²⁰⁰Pb in the i13/2–p3/2–f5/2–p1/2 shell model with a Gaussian force, spin 6

²⁰⁰Pb is modelled as 18 neutrons outside an inert ¹⁸²Pb core, in the finite basis of the orbits 0i13/2, 2p3/2, 1f5/2 and 2p1/2 at ε = 0, 0.7, 1 and 1.6 MeV. They interact only through the force v exp(−r₁₂²/(0.8 b)²), for oscillator orbitals of length b, with v = −32 MeV in spin singlets and −8 MeV in triplets. Bound E, the lowest of the 6,200 levels with spin I = 6 and either parity.

Bounds are rounded outwards (lower ones down, upper ones up). Gaps come from the printed numbers, and each set of other percentages is rounded to sum to 100%, counting any unlisted rest.

Some diagonal elements of the interaction V, in MeV:
i13/2–i13/2, J = 0, 2, 4, 6, 8, 10, 12: −1.18, −0.61, −0.32, −0.21, −0.16, −0.14, −0.12
i13/2–p3/2, J = 5…8: −0.36, −0.06, −0.13, −0.08
i13/2–f5/2, J = 4…9: −0.17, −0.12, −0.07, −0.15, −0.06, −0.43
p3/2–p3/2, J = 0, 2: −0.90, −0.34
p3/2–f5/2, J = 1…4: −0.14, −0.18, −0.11, −0.42
f5/2–f5/2, J = 0, 2, 4: −0.79, −0.30, −0.15
Between J = 0 pairs in i13/2, p3/2, f5/2, p1/2, V ≈ [−1.18, −0.24, −0.35, −0.16; −0.24, −0.90, −0.33, −0.56; −0.35, −0.33, −0.79, −0.25; −0.16, −0.56, −0.25, −0.50].

Average over all determinants of (i13/2)¹⁴ (p3/2)⁴. Pair counts times means of the unrounded V are 91·(−0.205) for i13/2–i13/2, 56·(−0.143) for i13/2–p3/2 and 6·(−0.430) for p3/2–p3/2. With Σε = 2.8, this centroid, taken without regard to spin, is −26.44.

H is the sum over 153 pairs of V + (ε₁ + ε₂)/17, whose lowest eigenvalues are at least −1.738 (J = 0⁺), −0.929 (J = 2⁺), −0.891 (J = 0⁺), −0.545 (J = 2⁺), −0.431 (J = 4⁺), −0.394 (J = 0⁺), −0.369 (J = 9⁻) and −0.360 (J = 5⁻). So E ≥ 153·(−1.738) ≥ −265.92. By Yang's bound one pair state holds at most 18·10/(2·26) = 45/13 pairs, so filling the multiplets gives E ≥ (45/13)·(−1.738) + (225/13)·(−0.929) + (45/13)·(−0.891) + (225/13)·(−0.545) + (405/13)·(−0.431) + (45/13)·(−0.394) + (855/13)·(−0.369) + (144/13)·(−0.360) ≥ −77.66.

Minimizing ⟨H⟩ over two-body density matrices that obey necessary conditions gives a lower bound. Coupled to good angular momentum, the matrix has 67 entries, with ⟨I²⟩ = 42 (which fixes the spin only on average). D, Q and G require ⟨O†O⟩ ≥ 0 for O = aa, a†a† and a†a, and T1 and T2 require ⟨O†O + OO†⟩ ≥ 0 for a†a†a† and a†a†a, in blocks labelled by the rank and parity of O. Where a row's optimum clearly violates a block not yet imposed, one is named.
conditions | blocks, largest size | E ≥ | gap | violated eigenvalue | time
D | 15, 6 | −206.13 | 9919% | G(1⁺): −31 | 40 ms
DQ | 30, 6 | −55.65 | 1605% | G(1⁺): −3.0 | 50 ms
DG | 35, 9 | −28.93 | 129% | Q(2⁺): −0.32 | 90 ms
DQG | 50, 9 | −28.52 | 106% | T2(3/2⁻): −0.29 | 0.1 s
+T1 | 80, 16 | −28.49 | 104% | T2(3/2⁻): −0.21 | 0.2 s
+T2 | 115, 50 | −27.97 | 76% | – | 1 s
From above, diagonalization in the better parity sector (30,414 states, 13 s) gives −26.60. So −27.97 ≤ E ≤ −26.60 MeV, with the lower bound from the +T2 row, whose own certificate isn't printed. Gaps to that upper bound are shares of 1.81 MeV, the depth of V's lowest eigenvalue.

In the trial state, the DQG certificate's squares make up its gap of 1.92 MeV (G 78%, Q 22%). Of its 20 G blocks, these matter most. Listed, from unrounded values, are the lowest eigenvalue at the DQ optimum, the MeV lost if the block is dropped, its squares' value in the trial state, and the main transitions in its leading square.
block | eigenvalue | loss | value | transitions
(1⁺) | −3.00 | 4.1 | 0.38 | 26% p3/2→p3/2, 20% f5/2→f5/2, 14% i13/2→i13/2
(3⁺) | −3.00 | 0.49 | 0.35 | 95% i13/2→i13/2, 4% p3/2→p3/2
(4⁻) | −0.68 | 0.29 | 0.13 | 93% f5/2→i13/2, 7% i13/2→f5/2
(2⁺) | −3.00 | 0.17 | 0.20 | 35% p1/2→f5/2, 26% p3/2→f5/2, 14% f5/2→p3/2
(5⁺) | −2.80 | 0.13 | 0.14 | 97% i13/2→i13/2
(6⁻) | −0.70 | 0.067 | 0.09 | 48% p1/2→i13/2, 26% f5/2→i13/2, 17% p3/2→i13/2
(5⁻) | −0.70 | 0.047 | 0.12 | 53% p3/2→i13/2, 25% f5/2→i13/2, 16% i13/2→p3/2
(7⁻) | −0.70 | 0.015 | 0.04 | 53% p1/2→i13/2, 27% f5/2→i13/2, 12% p3/2→i13/2

The orbits' occupations (uncertified), and the number of pairs in the fullest J = 0 state:
optimum | i13/2 | p3/2 | f5/2 | p1/2 | pairs
DQ | 11.80 | 2.00 | 3.20 | 1.00 | 22.44
DQG | 11.65 | 2.32 | 3.33 | 0.70 | 2.64
+T1 | 11.31 | 2.56 | 3.42 | 0.72 | 2.71
+T2 | 12.52 | 2.31 | 2.80 | 0.38 | 2.44
diagonalization | 12.60 | 2.46 | 2.61 | 0.33 | 1.48

With ⟨H⟩ ≤ −26.6 added, the last rung proves that the lowest state has, on average, 8.93 to 13.95 nucleons in i13/2, 0.01 to 4.00 in p3/2, 0.12 to 5.37 in f5/2 and 0.00 to 1.94 in p1/2.